The second heavy-hole miniband of a GaAs/AlGaAs superlattice with three layers in 5.8 nm

At zero in-plane momentum, a heavy hole's envelope u(z) has H = −(d/dz) p (d/dz) + V, with p = (38.1/m) meV nm² for a relative mass m. These model layers repeat without end:

layer | material | d (nm) | V (meV) | m
1 | Al0.4Ga0.6As | 0.8 | 200 | 0.39
2 | GaAs | 3 | 0 | 0.35
3 | Al0.1Ga0.9As | 2 | 50 | 0.36

Enclose miniband 2 for all Bloch vectors, in meV.

All bounds are rounded outwards (lower ones down, upper ones up). Widths, gaps and percentages come from the printed bounds.

A free (Neumann) cut lets u jump, so it can only lower the levels. A hard (Dirichlet) one forces u = 0, and can only raise them. Neither leaves any dependence on the Bloch vector. Cutting all three interfaces leaves boxes with levels V + p(jπ/d)², from j = 0 if free and j = 1 if hard. Here p ≈ 97.69, 108.9, 105.8 and pπ²/d² ≈ 1507, 119.4, 261.1. Rounded outwards, the free levels start 0, 50, 119 and the hard ones 120, 312, 478.

Each level is certified by a count. A layer's solution with end values u and w gives ⟨H − E⟩ = a(u² + w²) − 2buw, where q = √(|E − V|/p), a = pq cot qd and b = pq/sin qd (hyperbolic if E < V). Adding these forms gives an exact Schur complement, a cyclic matrix in which neighbouring interfaces couple by −b (the last by +b if u is antiperiodic). So the levels below E number Σ ⌊qd/π⌋, over layers with E > V, plus that matrix's negative pivots (Wittrick–Williams).

By Floquet theory the bottom of miniband 2 is the second antiperiodic level. At E = 97.8, with p and q unrounded in the later columns:

layer | E − V | q | qd | a | b
1 | −102.2 | 1.0228 | 0.818 | 148.225 | 109.483
2 | 97.8 | 0.9479 | 2.844 | −335.893 | 351.383
3 | 47.8 | 0.6721 | 1.344 | 16.406 | 72.993

From the interface before layer 1, the diagonal is 164.631, −187.668, −319.487 and the corner entry 72.993. These rounded entries have pivots 165, −260, 0.25, of the same signs as the exact ones, so the count is 0 + 1 = 1 and the bottom is above 97.8.

The top of miniband 2 is the second periodic level. At E = 152.4:

layer | E − V | q | qd | a | b
1 | −47.6 | 0.6980 | 0.558 | 134.55 | 115.99
2 | 152.4 | 1.1832 | 3.550 | 297.93 | −324.58
3 | 102.4 | 0.9836 | 1.967 | −43.58 | 112.86

From the interface before layer 1, the diagonal is 90.97, 432.48, 254.35 and the corner entry −112.86. These rounded entries have pivots 91.0, 285, −0.38, of the same signs as the exact ones, so the count is 1 + 1 = 2 and the top is below 152.4.

Bisecting on the same count gives the levels for each choice of cut:

cut at | bottom ≥ | top ≤ | excess over the last row's width | time
every interface | 50 | 312 | 381% | –
middle of layer 1 only | 97.71 | 152.54 | 0.61% | 44 ms on average
middle of layer 2 only | 49 | 181 | 142% | –
middle of layer 3 only | 97.0 | 181.4 | 55% | –
no cut | 97.83 | 152.33 | – | 44 ms

With no cut, the bottom is also at most 97.84 and the top at least 152.32, so the width lies in [54.48, 54.50]. Miniband 1 ends in [42.55, 42.56], so the gap below lies in [55.27, 55.29]. Miniband 3 starts in [190.21, 190.22], so the gap above lies in [37.88, 37.90].